Certified bond orders and charges of a seven-site cluster with 10 bonds in the attractive Hubbard model

The seven sites have one orbital each, and the 10 bonds are 1–2–3–4, 1–4, 1–5, 1–6, 1–7, 2–6, 2–7 and 3–5. The Hamiltonian is H = −t Σ hᵢⱼ + U Σ nᵢ↑nᵢ↓, where hᵢⱼ = Σσ (c†ᵢσ cⱼσ + h.c.) hops along a bond. Here t = −1 and U = −2, so energies are in units of |t|.

Consider the lowest state of this finite lattice model with six electrons and total spin S = Sᶻ = 0, or the equal mixture if there are several. We bound its expectation values of 12 local operators X, such as h₁₂, n₁, n₄↑n₄↓ and S₂·S₆. A bond's order is ⟨hᵢⱼ⟩/2.

Bounds are rounded outwards (lower ones down, upper ones up, after a tiny safety margin that can shift even round values). Ratios and percentages come from the printed numbers.

The one-electron levels are −2.464, −1.725, 0 (three times), 1.050 and 3.139, so six free electrons leave an open shell, with two in the three orbitals at 0. A Lanczos vector of spin 0 over 1225 determinants shows that the lowest singlet has ⟨H⟩ ≤ −12.0952, against −11.8425 for the best determinant found, a correlation energy of 0.2527. So that singlet's ⟨X⟩ lies between the least and greatest values over all moments that obey its ceiling on ⟨H⟩, make ⟨A†B⟩ a positive semidefinite matrix, and have ⟨A†Z⟩ = 0 for Z = Σnᵢ − 6 and the total Sᶻ and S⁺. They are also invariant under spin rotations and the four permutations of the sites that preserve H. A and B run over 1, cᵢσ, nᵢ, nᵢ↑nᵢ↓, cᵢ↑cᵢ↓ and the spins Sᵢ and the families below, together with adjoints, spin-rotated images and i ↔ j.

level | added | moments | ⟨H⟩ ≥ | room under the ceiling | room/correlation energy | seconds for all X
1 | nᵢ↓cᵢ↑ on the 7 sites | 126 | −12.6332 | 0.5380 | 213% | 1.4
2 | c†ⱼ↓cᵢ↑cᵢ↓ on the 10 bonds; nᵢcⱼ↑ on the 10 bonds | 489 | −12.2259 | 0.1307 | 52% | 7.2
3 | c†ᵢσ cⱼσ′ and cᵢσ cⱼσ′ on the 10 bonds; c†ₖ↓cᵢ↑cᵢ↓ on the 11 pairs i, k two bonds apart; nᵢcₖ↑ on the 11 pairs i, k two bonds apart; Sᶻᵢcⱼ↑ + S⁻ᵢcⱼ↓ on the 10 bonds | 1271 | −12.1204 | 0.0252 | 10% | 70
4 | stationarity conditions, ⟨[H, A†B]⟩ = 0, true of any eigenstate, for A and B of the form cᵢ↑ or nᵢ↓cᵢ↑ | 1271 | −12.1195 | 0.0243 | 9.6% | 71

Each end of each interval on ⟨X⟩ has its own verified certificate.

X | level 1 | level 2 | level 3 | level 4 | symmetry-averaged trial state
h₁₂ | [−1.34, 0.53] | [−1.07, 0.07] | [−0.855, −0.277] | [−0.805, −0.349] | −0.562
h₁₄ | [−1.24, −0.06] | [−1.05, −0.33] | [−0.875, −0.503] | [−0.838, −0.556] | −0.705
h₁₆ | [−1.26, −0.24] | [−1.07, −0.55] | [−0.948, −0.718] | [−0.871, −0.799] | −0.841
h₂₃ | [−1.62, 0.31] | [−1.35, −0.08] | [−1.052, −0.329] | [−1.005, −0.374] | −0.718
h₂₆ | [−1.33, −0.34] | [−1.16, −0.66] | [−1.045, −0.821] | [−0.978, −0.898] | −0.941
h₁₂ − h₂₆ | [−0.63, 1.57] | [−0.20, 1.06] | [0.066, 0.680] | [0.148, 0.587] | 0.379
n₁ | [0.34, 1.75] | [0.61, 1.55] | [0.875, 1.392] | [0.925, 1.352] | 1.127
n₄ | [0.10, 1.45] | [0.20, 1.18] | [0.307, 0.768] | [0.325, 0.751] | 0.459
n₁↑n₁↓ | [0.01, 0.79] | [0.13, 0.64] | [0.251, 0.539] | [0.273, 0.510] | 0.385
n₄↑n₄↓ | [−0.01, 0.64] | [0.01, 0.49] | [0.052, 0.285] | [0.057, 0.275] | 0.127
S₁·S₂ | [−0.46, 0.46] | [−0.34, 0.34] | [−0.072, −0.005] | [−0.063, −0.010] | −0.034
S₂·S₆ | [−0.35, 0.35] | [−0.28, 0.28] | [−0.0940, −0.0503] | [−0.0821, −0.0641] | −0.0719

Level 3 proves that ⟨h₁₂⟩ > ⟨h₂₆⟩. Subtracting level 4's intervals of h₁₂ and h₂₆ would give [0.093, 0.629], 1.22 times as wide as bounding the difference itself. Stationarity narrows the intervals by 6% for n₄↑n₄↓ up to 69% for h₁₆.

A worse trial state raises the ceiling. At level 3 the interval for h₂₆ then grows like this:

ceiling raised by | room | interval | width/√room
0 | 0.0252 | [−1.045, −0.821] | 1.4
0.03 | 0.0552 | [−1.092, −0.760] | 1.4
0.08 | 0.1052 | [−1.144, −0.686] | 1.4
0.4 | 0.4252 | [−1.296, −0.389] | 1.4

From the first row to the third, the width goes as the room to the power 0.50, near the ½ expected if the least energy at fixed ⟨X⟩ is quadratic in ⟨X⟩.